Temple and Schur bounds for Mn₂Fe as a triangle

Sites 1, 3 are Mn³⁺ (s = 2); site 2 is Fe³⁺ (s = 5/2). H = Σ J Sᵢ·Sⱼ over 3 bonds (model values, cm⁻¹):
J = 30 on 1–2
J = 20 on 2–3
J = −4 on 1–3
Bound E(S), the lowest energy of total spin S, and find the ground state's spin.

Bounds are rounded outwards (lower ones down, upper ones up), and the squared elements w and the terms of Schur's sum are rounded up. Errors and differences come from the printed numbers.

With S(…) summing spins, H is H₀ = −4 S₁·S₃ + 20 S(1,3)·S₂ plus V = 10 S₁·S₂. If S(1,3) has spin a, H₀ has Kambe's levels ε = −12 a(a+1) + 10 S(S+1) − 63.5. Also 10 S₁·S₂ ≥ −10×2×(5/2 + 1) = −70.

By Weyl, a sector's nth level is at least its nth ε − 70; ρ is this bound for n = 2. Its first Kambe state has ⟨H⟩ = η ≥ E, where each bond of V adds J × projection factors × the dot product of the groups it joins. V's squared elements w to other states follow from 6j symbols, and only nonzero ones are listed. Temple gives E ≥ η − Σw/(ρ − η) if η < ρ. The Schur complement gives E ≥ L if L < ρ and Σ w/(ε − 70 − L) ≤ η − L.

S = 3/2, 4 multiplets: a = 4 at ε = −266, 3 at −170, 2 at −98, 1 at −50.
  η = −266 + 10×(1/2)×(−25/2) = −328.5, and ρ = −240.
  To a = 3 at −170: w = 10²×135/112 < 120.6
  Temple: E ≥ −328.5 − 120.6/88.5 ≥ −329.87.
  Schur: L = −329.85 works, as 120.6/89.85 ≤ 1.343 ≤ 1.35.

S = 5/2, 5 multiplets: a = 4 at ε = −216, 3 at −120, 2 at −48, 1 at 0, …
  η = −216 + 10×(1/2)×(−10) = −266, and ρ = −190.
  To a = 3 at −120: w = 10²×20/7 < 285.72
  Temple: E ≥ −266 − 285.72/76 ≥ −269.76.
  Schur: L = −269.59 works, as 285.72/79.59 ≤ 3.5899 ≤ 3.59.

S = 1/2, 2 multiplets: a = 3 at ε = −200, 2 at −128.
  η = −200 + 10×(1/2)×(−10) = −250, and ρ = −198.
  To a = 2 at −128: w = 10²×1 = 100
  Temple: E ≥ −250 − 100/52 ≥ −251.93.
  Schur: L = −251.86 works, as 100/53.86 ≤ 1.857 ≤ 1.86.

Diagonalization certifies −329.54600 ≤ E(3/2) ≤ −329.54599. Errors from that upper end, relative to η − E ≈ −328.5 + 329.54599 = 1.04599, with Schur and Ritz keeping the lowest Kambe states exactly:
  Weyl: ≥ −336 (617%)
  Temple: ≥ −329.87 (31%)
  1 state: ≥ −329.85 (29%), ≤ −328.5 (100%)
  2 states: ≥ −329.5501 (0.39%), ≤ −329.529 (1.6%)
  3 states: ≥ −329.54605 (<0.01%), ≤ −329.54583 (0.015%)
Second-order perturbation theory, −328.5 − 120.6/96 ≈ −329.76, is too low by 20% of η − E.

For other spins Weyl gives E(7/2) ≥ −216 from a = 4, E(9/2) ≥ −126 from a = 4, E(11/2) ≥ −16 from a = 4, and no less for the rest. So S = 3/2 is lowest, by between −269.59 + 329.54599 = 59.95599 and −266 + 329.546 = 63.546 cm⁻¹.